The one-dimensional soft-Coulomb model of [He–H–He–H]²⁺

Four electrons on a continuous line repel by w(r) = 1/√(r² + 0.25), in atomic units. Fixed nuclei of charges 2, 1, 2 and 1 at x = −3.75, −0.75, 0.75 and 3.75 attract each with v(x) = −2/√((x + 3.75)² + 0.25) − 1/√((x + 0.75)² + 0.25) − 2/√((x − 0.75)² + 0.25) − 1/√((x − 3.75)² + 0.25). E is the lowest singlet. Nuclear repulsion is not included.

Bounds, including those on v, orbital energies and Onsager's cost, are rounded outwards (lower ones down, upper ones up). Gaps and the percentage recovered come from the printed numbers.

Cutting the line at ±9 with Neumann conditions can only lower E, and v ≥ −0.784 outside. With one, two, three or four electrons out there, their repulsion dropped and the rest bounded as below, the energy is at least −10.379 − 0.784 = −11.163, −7.603 − 2 × 0.784 = −9.171, −4.236 − 3 × 0.784 = −6.588 or −4 × 0.784 = −3.136. So a lower bound for |x| < 9 holds on the whole line, up to −11.163.

At the nuclei, v(−3.75) = −4 − 1/√9.25 − 2/√20.5 − 1/√56.5 = −4.904, v(−0.75) = −2/√9.25 − 2 − 2/√2.5 − 1/√20.5 = −4.143, v(0.75) = −2/√20.5 − 1/√2.5 − 4 − 1/√9.25 = −5.403 and v(3.75) = −2/√56.5 − 1/√20.5 − 2/√9.25 − 2 = −3.145. Inside the cuts, orbitals 1 to 7 have energies of at least −4.236, −3.618, −3.115, −2.456, −2.176, −1.779, −1.363. Dropping w gives E ≥ −2 × 4.236 − 2 × 3.618 = −15.708.

Onsager: w is positive definite, so the four electrons with countercharges 1.2, 0.7, 1.2 and 0.3 at −3.75, −0.75, 0.75 and 3.75 have energy ≥ 0, self-terms included. In place of their repulsion, v becomes −0.8/√((x + 3.75)² + 0.25) − 0.3/√((x + 0.75)² + 0.25) − 0.8/√((x − 0.75)² + 0.25) − 0.7/√((x − 3.75)² + 0.25), at a cost of ½(4 + 1.2² + 0.7² + 1.2² + 0.3²)w(0) + 0.84w(1.5) + 1.2w(3) + 1.65w(4.5) + 0.36w(7.5) ≤ 8.799. The new levels inside the cuts give E ≥ −2 × 1.576 − 2 × 1.297 − 8.799 = −14.545, recovering 33% of w's effect (about 3.53).

A preliminary trial state gives E ≤ −12.16. Bazley's inequality w ≥ P[P(w + c)⁻¹P]⁻¹P − c holds for any projection P and shift c > 0. If P keeps the orbital products with energy under the cutoff −12.16 + 6c, all others stay at or above −12.16, and a finite matrix gives the bound. Projected singly, the pairs in the orbitals (1,1,2,2), even or odd under exchange, would trade means for harmonic means:
pair | number | ⟨w⟩ | 1/⟨1/(w + 0.1)⟩ − 0.1
(1,1) even | 1 | 1.296 | 1.099
(1,2) odd | 3 | 0.260 − 0.003 ≈ 0.257 | 0.245
(1,2) even | 1 | 0.260 + 0.003 ≈ 0.263 | 0.246
(2,2) even | 1 | 1.335 | 1.124
First order is about −15.708 + 1.296 + 3 × 0.257 + 0.263 + 1.335 ≈ −12.043. The cutoff −11.56 keeps 93 singlets and gives −12.274. The best trial state's main configurations in the first eight orbitals have these uncertified weights.
orbitals | energy | in that matrix's lowest state | in the best trial state
(1,1,2,2) | −2 × 4.236 − 2 × 3.618 = −15.708 | 0.9499 | 0.9273
(1,2,2,4) | −4.236 − 2 × 3.618 − 2.456 = −13.928 | 0.0154 | 0.0186
(1,1,2,7) | −2 × 4.236 − 3.618 − 1.363 = −13.453 | 0.0071 | 0.0098
(2,2,3,3) | −2 × 3.618 − 2 × 3.115 = −13.466 | 0.0068 | 0.0091
(1,1,2,6) | −2 × 4.236 − 3.618 − 1.779 = −13.869 | 0.0041 | 0.0050
(1,2,2,6) | −4.236 − 2 × 3.618 − 1.779 = −13.251 | 0.0035 | 0.0048
(1,1,2,3) | −2 × 4.236 − 3.618 − 3.115 = −15.205 | 0.0017 | 0.0037
all others | – | 0.0115 | 0.0217

Rayleigh–Ritz with walls at ±9 gives upper bounds, and gaps are relative to w's effect, 3.53.
c | cutoff | Neumann states | lower | upper | gap | time
0.1 | −11.56 | 93 | −12.28 | −12.16 | 3.4% | 60 ms
0.3 | −10.36 | 227 | −12.235 | −12.173 | 1.8% | 0.11 s
0.7 | −7.96 | 949 | −12.205 | −12.181 | 0.68% | 0.58 s
With fewer states, Neumann cuts at ±4 give −12.728 inside but only −17.720 outside, and walls there give −10.568. Neumann cuts at ±6 give −12.225 inside and −11.837 outside, and walls there give −12.167. Altogether −12.205 ≤ E ≤ −12.181.

Moving the four nuclei gives:
spacings | nuclear repulsion | that plus E
2, 0.5, 2 | 2w(0.5) + 4w(2) + 5w(2.5) + 2w(4.5) = 7.1716 | [−7.795, −7.769]
2.5, 1, 2.5 | 2w(1) + 4w(2.5) + 5w(3.5) + 2w(6) = 5.1042 | [−8.260, −8.235]
3, 1.5, 3 | 2w(1.5) + 4w(3) + 5w(4.5) + 2w(7.5) = 3.9505 | [−8.255, −8.230]
3.5, 2, 3.5 | 2w(2) + 4w(3.5) + 5w(5.5) + 2w(9) = 3.2288 | [−8.177, −8.139]
4.5, 3, 4.5 | 2w(3) + 4w(4.5) + 5w(7.5) + 2w(12) = 2.3728 | [−8.092, −8.017]
So along this path the total has a local minimum between (2, 0.5, 2) and (3.5, 2, 3.5).